# A lower bound from local energies: one C=N bond of the methaniminium ion with its H3–C–N–H5 dihedral at 45°

The methaniminium ion (CH₄N⁺, SMILES C=[NH2+]), turned about its C–N bond so that the dihedral H3–C–N–H5 is 45° (from 0°). Bond lengths in Å: C–N 1.26. We keep 4 electrons in 4 atom-centred combinations of RHF/6-31G* orbitals, and freeze the other 12. They are 1 = sp(C→N), 2 = sp(N→C), 3 = p(C), 4 = p(N). Only the Coulomb integrals (pp|qq) and the larger exchange integrals (pq|pq) are kept, and the mean field of the others is included in h.

H = Σ h_pq E_pq + ½ Σ (pq|rs) (E_pq E_rs − δ_qr E_ps), where E_pq = a†_p↑ a_q↑ + a†_p↓ a_q↓. It is defined by these rounded integrals, in units of 10 millihartree, with h_pq = h_qp and (pq|rs) = (qp|rs) = (rs|pq). Any others are zero.
h11 = −225, h22 = −288, h33 = −196, h44 = −247, h12 = −67, h34 = −13
(11|11) = 82, (11|22) = 60, (11|33) = 62, (11|44) = 44, (22|22) = 101, (22|33) = 44, (22|44) = 73, (33|33) = 61, (33|44) = 36, (44|44) = 70
(13|13) = 7, (24|24) = 9

Proved bounds are rounded outwards, and the gaps between them come from the printed numbers. Means, estimates and other approximate numbers below are rounded one at a time, so a list of them can miss its exact total in the last digit, and one that shows as zero may just be small. The bounds and gains that are used to compare choices come from unrounded coefficients, so a proof with rounded ones can differ from them. Choices that are combined are tuned again together, so their gains do not simply add.

The aim is to bound the lowest energy E with two up and two down electrons from below, using only a guess at the sizes of the ground state's amplitudes.

## A trial state

For an upper bound use a Gutzwiller state ψ. Start from the determinant with these molecular orbitals, given as unnormalized combinations of orbitals 1 to 4:
two electrons in each of (17, 20, 0, 0) and (0, 0, 1, 2)
Expand it in occupations of the original orbitals, and multiply each term by g_p for every doubly occupied p, with g = (0.9, 0.9, 0.65, 0.65).
Let z1 be the number of electrons in orbital 1 minus one, m1 its up electrons minus its down electrons, and so on. Summing exactly over the determinants of ψ gives, after rounding,
⟨z⟩ ≈ (−0.14, 0.14, −0.42, 0.42)
⟨z²⟩ ≈ (0.46, 0.46, 0.47, 0.47)
The off-diagonal elements of h contribute −154.14 to its energy and the rest of H −635.71, both rounded up, so E ≤ −789.85.

## One square for each pair of determinants

Choose any positive number u_I for each determinant I. If H connects I and J by the element t, take the vector v = u_J |I⟩ ± u_I |J⟩, with the sign of t. The nonnegative operator |t| v v†/(u_I u_J) has that same element, and has |t| u_J/u_I and |t| u_I/u_J on its diagonal. Subtracting one of these for every such pair leaves a diagonal operator, with the values
e_I = H_II − Σ_J |H_IJ| u_J/u_I, summed over J ≠ I.
So E is at least the lowest of these local energies, which is Barta's inequality. The off-diagonal elements of H are the h_pq, for an electron that moves between p and q, and the exchange integrals (pq|pq), for two opposite spins that change places or a pair that moves. Measure the local energies from −657, the lowest H_II, and write a determinant by what each orbital holds.

Taking every u = 1 gives Gershgorin's bound.

The lowest local energies are those of these determinants, and of any with the same sum:
|02↑↓⟩: 0 − 2·67 − 2·13 = −160
|↑↓↑↓⟩: 4 − 2·67 − 2·13 = −156
|↑↓↓↑⟩: 20 − 2·67 − 2·13 − 9 − 7 = −156
So E ≥ −657 − 160 = −817. The mean local energy, weighted by u², is about −73.78.
That mean is the energy of u itself when the signs are ignored, so no choice of u can give a bound above it.

## Improving the guess

Raising u for a determinant raises its own local energy and lowers its neighbours'. So u should grow where the local energy is lowest. Take u to be a product of factors g^f, like a Jastrow factor, where each f is a simple function of the occupations. These are the families to try:
- each orbital's charge: z1, z2, z3, z4
- Gutzwiller factors: z1², z2², z3², z4²
- spins across the strong hops: m1 m2
- charges across the strong hops: z1 z2
- both ends of a strong hop charged: z1² z2²
- other pairs of charges: z1 z3, z1 z4, z2 z3, z2 z4
- other coupled spins: m1 m3, m2 m4, m3 m4
A family is promising if it accounts for much of the variation in the local energy. So each round shows the share of its variance, weighted by u², that a least-squares fit gains from the family. But the bound depends only on the lowest local energies, so a family helps only if it tells those determinants from their neighbours. The last column is the lowest local energy with that family added, when all the g are tuned to make it highest (computed, not proved). We take the best by that column, for up to four rounds. After each choice we tune the g with a preference for values near 1, round them, and then adjust them in steps of 0.01 to raise the bound. That preference, as well as the rounding, can leave the bound below the value in the table.

## Round 1

| family | share of the variance | lowest local energy |
| --- | --- | --- |
| each orbital's charge | 28% | −156.1 |
| Gutzwiller factors | 6% | −157.5 |
| spins across the strong hops | 35% | −158.2 |
| charges across the strong hops | 18% | −158.0 |
| both ends of a strong hop charged | 0% | −158.0 |
| other pairs of charges | 44% | −160.0 |
| other coupled spins | 34% | −157.6 |

Take each orbital's charge. Tuning, rounding and adjusting the g gives
u = 0.99^(z1) · 1.02^(z2)

The lowest local energies are those of these determinants, and of any with the same sum, where the ratios are shown rounded:
|02↑↓⟩: 0 − 134·0.9706 − 26·1.0000 ≈ −156.06
|↑↓↑↓⟩: 4 − 67·1.03030 − 67·0.97059 − 26·1.00000 ≈ −156.06
|↑↓↓↑⟩: 20 − 67·1.03030 − 67·0.97059 − 42·1.00000 ≈ −156.06
So E ≥ −657 − 156.06 = −813.06. The mean local energy, weighted by u², is about −74.59.

## Round 2

| family | share of the variance | lowest local energy |
| --- | --- | --- |
| Gutzwiller factors | 6% | −150.1 |
| spins across the strong hops | 36% | −151.5 |
| charges across the strong hops | 18% | −151.7 |
| both ends of a strong hop charged | 0% | −151.5 |
| other pairs of charges | 45% | −156.1 |
| other coupled spins | 35% | −152.2 |

Take Gutzwiller factors. Tuning, rounding and adjusting the g gives
u = 0.96^(z1) · 1.05^(z2) · 0.93^(z3) · 1.09^(z4) · 0.99^(z1²) · 0.98^(z2²) · 0.95^(z3²) · 0.95^(z4²)

The lowest local energies are those of these determinants, and of any with the same sum, where the ratios are shown rounded:
|↑↓↑↓⟩: 4 − 67·1.0612 − 67·0.8870 − 13·1.0578 − 13·0.7700 ≈ −150.29
|↑↓↓↑⟩: 20 − 67·1.0612 − 67·0.8870 − 16·1.0000 − 13·1.0578 − 13·0.7700 ≈ −150.29
|0220⟩: 27 − 134·0.94237 − 26·1.29866 − 9·1.07764 − 7·1.06556 ≈ −150.20
So E ≥ −657 − 150.3 = −807.3. The mean local energy, weighted by u², is about −80.34.

## Round 3

| family | share of the variance | lowest local energy |
| --- | --- | --- |
| spins across the strong hops | 47% | −150.1 |
| charges across the strong hops | 35% | −145.7 |
| both ends of a strong hop charged | 15% | −150.1 |
| other pairs of charges | 44% | −137.8 |
| other coupled spins | 48% | −147.6 |

Take other pairs of charges. Tuning, rounding and adjusting the g gives
u = 0.9^(z1) · 1.13^(z2) · 0.75^(z3) · 1.33^(z4) · 0.95^(z1²) · 0.94^(z2²) · 0.79^(z3²) · 0.8^(z4²) · 1.67^(z1 z3) · 1.82^(z1 z4) · 1.82^(z2 z3) · 1.67^(z2 z4)

The lowest local energies are those of these determinants, and of any with the same sum, where the ratios are shown rounded:
|↑↓↑↓⟩: 4 − 67·1.12121 − 67·0.71124 − 13·1.12075 − 13·0.35639 ≈ −137.98
|↑↓02⟩: 5 − 67·0.94401 − 67·0.84474 − 26·0.89226 ≈ −138.05
|2002⟩: 41 − 134·1.1838 − 26·0.7512 − 9·0.0658 − 7·0.0633 ≈ −138.20
So E ≥ −657 − 138.2 = −795.2. The mean local energy, weighted by u², is about −105.59.

## Round 4

| family | share of the variance | lowest local energy |
| --- | --- | --- |
| spins across the strong hops | 64% | −137.8 |
| charges across the strong hops | 0% | −137.8 |
| both ends of a strong hop charged | 1% | −137.8 |
| other coupled spins | 64% | −134.8 |

Take other coupled spins. Tuning, rounding and adjusting the g gives
u = 0.86^(z1) · 1.11^(z2) · 0.75^(z3) · 1.4^(z4) · 0.94^(z1²) · 0.95^(z2²) · 1.4^(z3²) · 1.4^(z4²) · 1.48^(z1 z3) · 1.64^(z1 z4) · 1.64^(z2 z3) · 1.48^(z2 z4) · 1.02^(m1 m3) · 1.02^(m2 m4) · 0.35^(m3 m4)

The lowest local energies are those of these determinants, and of any with the same sum, where the ratios are shown rounded:
|02↑↓⟩: 0 − 67·0.90266 − 67·0.83392 − 13·1.04286 − 13·0.45125 ≈ −135.77
|↑↓↑↓⟩: 4 − 67·1.1078 − 67·0.6650 − 13·1.2308 − 13·0.3532 ≈ −135.37
|0202⟩: 32 − 134·1.06534 − 26·0.95890 ≈ −135.69
So E ≥ −657 − 135.78 = −792.78. The mean local energy, weighted by u², is about −126.16.

## Where the slack is

The bound is about 2.93 below the upper bound. In ψ the squares account for 1.59 of that, and local energies above the lowest for 1.33. Rounding accounts for the remaining 0.01. A perfect u would give about −791.38 (computed, not proved), which is the lowest energy if every off-diagonal element of H is made negative. That is E itself, to these digits, so the fermions' signs cost nothing here.

## Result

So −792.78 ≤ E ≤ −789.85 is proved for this Hamiltonian. The window is 2.93 wide (about 29 millihartree). Diagonalizing in floating point gives E ≈ −791.38, which isn't part of the proof.

# The same method for 4 electrons in 4 orbitals of the methaniminium ion with its H3–C–N–H5 dihedral at 80°

The methaniminium ion (CH₄N⁺, SMILES C=[NH2+]), turned about its C–N bond so that the dihedral H3–C–N–H5 is 80° (from 0°). Bond lengths in Å: C–N 1.26. We keep 4 electrons in 4 atom-centred combinations of RHF/6-31G* orbitals, and freeze the other 12. They are 1 = sp(C→N), 2 = sp(N→C), 3 = p(N), 4 = p(C). Only the Coulomb integrals (pp|qq) and the larger exchange integrals (pq|pq) are kept, and the mean field of the others is included in h.

H = Σ h_pq E_pq + ½ Σ (pq|rs) (E_pq E_rs − δ_qr E_ps), where E_pq = a†_p↑ a_q↑ + a†_p↓ a_q↓. It is defined by these rounded integrals, in units of 10 millihartree, with h_pq = h_qp and (pq|rs) = (qp|rs) = (rs|pq). Any others are zero.
h11 = −223, h22 = −288, h33 = −246, h44 = −192, h12 = −67, h34 = −4
(11|11) = 82, (11|22) = 60, (11|33) = 44, (11|44) = 61, (22|22) = 101, (22|33) = 70, (22|44) = 45, (33|33) = 65, (33|44) = 37, (44|44) = 59
(14|14) = 6, (23|23) = 8

The aim is to bound the lowest energy E with two up and two down electrons from below, using only a guess at the sizes of the ground state's amplitudes.

## A trial state

For an upper bound use a Gutzwiller state ψ. Start from the determinant with these molecular orbitals, given as unnormalized combinations of orbitals 1 to 4:
two electrons in each of (9, 10, 0, 0) and (0, 0, 20, 3)
Expand it in occupations of the original orbitals, and multiply each term by g_p for every doubly occupied p, with g = (0.9, 0.9, 0.65, 0.65).
Summing exactly over the determinants of ψ gives, after rounding,
⟨z⟩ ≈ (−0.09, 0.09, 0.90, −0.90)
⟨z²⟩ ≈ (0.45, 0.45, 0.90, 0.90)
The off-diagonal elements of h contribute −136.087 to its energy and the rest of H −643.264, both rounded up, so E ≤ −779.35.

## One square for each pair of determinants

The off-diagonal elements of H are the h_pq, for an electron that moves between p and q, and the exchange integrals (pq|pq), for two opposite spins that change places or a pair that moves. Measure the local energies from −658, the lowest H_II, and write a determinant by what each orbital holds.

Taking every u = 1 gives Gershgorin's bound.

The lowest local energies are those of these determinants, and of any with the same sum:
|↑↓20⟩: 0 − 2·67 − 2·4 = −142
|02↑↓⟩: 4 − 2·67 − 2·4 = −138
|↑↓↑↓⟩: 26 − 2·67 − 2·4 − 8 − 6 = −130
So E ≥ −658 − 142 = −800. The mean local energy, weighted by u², is about −55.64.

## Improving the guess

Take u to be a product of factors g^f, like a Jastrow factor, where each f is a simple function of the occupations. These are the families to try:
- each orbital's charge: z1, z2, z3, z4
- Gutzwiller factors: z1², z2², z3², z4²
- spins across the strong hops: m1 m2
- charges across the strong hops: z1 z2
- both ends of a strong hop charged: z1² z2²
- other pairs of charges: z1 z3, z1 z4, z2 z3, z2 z4
- other coupled spins: m1 m4, m2 m3, m3 m4
The last column is the lowest local energy with that family added, when all the g are tuned to make it highest (computed, not proved).

## Round 1

| family | share of the variance | lowest local energy |
| --- | --- | --- |
| each orbital's charge | 37% | −137.6 |
| Gutzwiller factors | 5% | −140.0 |
| spins across the strong hops | 31% | −140.0 |
| charges across the strong hops | 14% | −140.0 |
| both ends of a strong hop charged | 0% | −140.0 |
| other pairs of charges | 38% | −142.0 |
| other coupled spins | 28% | −140.2 |

Take each orbital's charge. Tuning, rounding and adjusting the g gives
u = 1.07^(z2) · 1.51^(z3) · 0.63^(z4)

The lowest local energies are those of these determinants, and of any with the same sum, where the ratios are shown rounded:
|↑↓20⟩: 0 − 67·1.07000 − 67·0.93458 − 8·0.41722 ≈ −137.64
|↑↓↑↓⟩: 26 − 67·1.0700 − 67·0.9346 − 14·1.0000 − 4·2.3968 − 4·0.4172 ≈ −133.56
|0202⟩: 38 − 134·0.9346 − 8·2.3968 − 8·1.9915 − 6·2.5195 ≈ −137.46
So E ≥ −658 − 137.65 = −795.65. The mean local energy, weighted by u², is about −82.15.

## Round 2

| family | share of the variance | lowest local energy |
| --- | --- | --- |
| Gutzwiller factors | 6% | −130.9 |
| spins across the strong hops | 33% | −130.9 |
| charges across the strong hops | 7% | −131.3 |
| both ends of a strong hop charged | 0% | −130.9 |
| other pairs of charges | 40% | −136.5 |
| other coupled spins | 32% | −137.1 |

Take Gutzwiller factors. Tuning, rounding and adjusting the g gives
u = 0.93^(z1) · 1.07^(z2) · 1.53^(z3) · 0.67^(z4) · 0.97^(z1²) · 0.97^(z2²) · 1.03^(z3²) · 1.02^(z4²)

The lowest local energies are those of these determinants, and of any with the same sum, where the ratios are shown rounded:
|02↑↓⟩: 4 − 134·0.92375 − 4·2.39913 − 4·0.46007 ≈ −131.22
|0202⟩: 38 − 134·0.92375 − 8·2.17360 − 8·2.04463 − 6·1.92671 ≈ −131.09
|2020⟩: 43 − 134·1.2228 − 8·0.4891 − 8·0.4168 − 6·0.5190 ≈ −131.22
So E ≥ −658 − 131.22 = −789.22. The mean local energy, weighted by u², is about −82.67.

## Round 3

| family | share of the variance | lowest local energy |
| --- | --- | --- |
| spins across the strong hops | 38% | −130.9 |
| charges across the strong hops | 34% | −129.5 |
| both ends of a strong hop charged | 19% | −130.9 |
| other pairs of charges | 42% | −122.6 |
| other coupled spins | 39% | −130.9 |

Take other pairs of charges. Tuning, rounding and adjusting the g gives
u = 0.86^(z1) · 1.11^(z2) · 2.13^(z3) · 0.48^(z4) · 0.95^(z1²) · 0.94^(z2²) · 0.78^(z3²) · 0.78^(z4²) · 1.51^(z1 z3) · 1.37^(z1 z4) · 1.37^(z2 z3) · 1.49^(z2 z4)

The lowest local energies are those of these determinants, and of any with the same sum, where the ratios are shown rounded:
|↑↓20⟩: 0 − 67·0.9615 − 67·0.8294 − 8·0.3704 ≈ −122.95
|↑↓↓↑⟩: 12 − 67·1.1526 − 67·0.6919 − 4·2.6998 − 4·0.1371 ≈ −122.93
|↑↓↑↓⟩: 26 − 67·1.1526 − 67·0.6919 − 14·1.0000 − 4·2.6998 − 4·0.1371 ≈ −122.93
So E ≥ −658 − 122.96 = −780.96. The mean local energy, weighted by u², is about −100.91.

## Round 4

| family | share of the variance | lowest local energy |
| --- | --- | --- |
| spins across the strong hops | 41% | −122.6 |
| charges across the strong hops | 0% | −122.6 |
| both ends of a strong hop charged | 2% | −122.6 |
| other coupled spins | 41% | −121.9 |

Take other coupled spins. Tuning, rounding and adjusting the g gives
u = 0.85^(z1) · 1.12^(z2) · 2.36^(z3) · 0.44^(z4) · 0.95^(z1²) · 0.94^(z2²) · 1.16^(z3²) · 1.17^(z4²) · 1.47^(z1 z3) · 1.33^(z1 z4) · 1.33^(z2 z3) · 1.47^(z2 z4) · 1.02^(m1 m4) · 1.02^(m2 m3) · 0.49^(m3 m4)

The lowest local energies are those of these determinants, and of any with the same sum, where the ratios are shown rounded:
|↑↓20⟩: 0 − 67·0.9632 − 67·0.8279 − 4·0.2917 − 4·0.2695 ≈ −122.25
|02↑↓⟩: 4 − 67·0.8842 − 67·0.8169 − 4·2.9199 − 4·0.1515 ≈ −122.26
|↑↓↑↓⟩: 26 − 67·1.2242 − 67·0.7051 − 4·3.7111 − 14·0.2401 − 4·0.1290 ≈ −121.98
So E ≥ −658 − 122.26 = −780.26. The mean local energy, weighted by u², is about −113.97.

## Where the slack is

The bound is about 0.91 below the upper bound. In ψ the squares account for 0.58 of that, and local energies above the lowest for 0.33. A perfect u would give about −779.84 (computed, not proved), which is the lowest energy if every off-diagonal element of H is made negative. That is E itself, to these digits, so the fermions' signs cost nothing here.

## Result

So −780.26 ≤ E ≤ −779.35 is proved for this Hamiltonian. The window is 0.91 wide (about 9.1 millihartree). Diagonalizing in floating point gives E ≈ −779.84, which isn't part of the proof.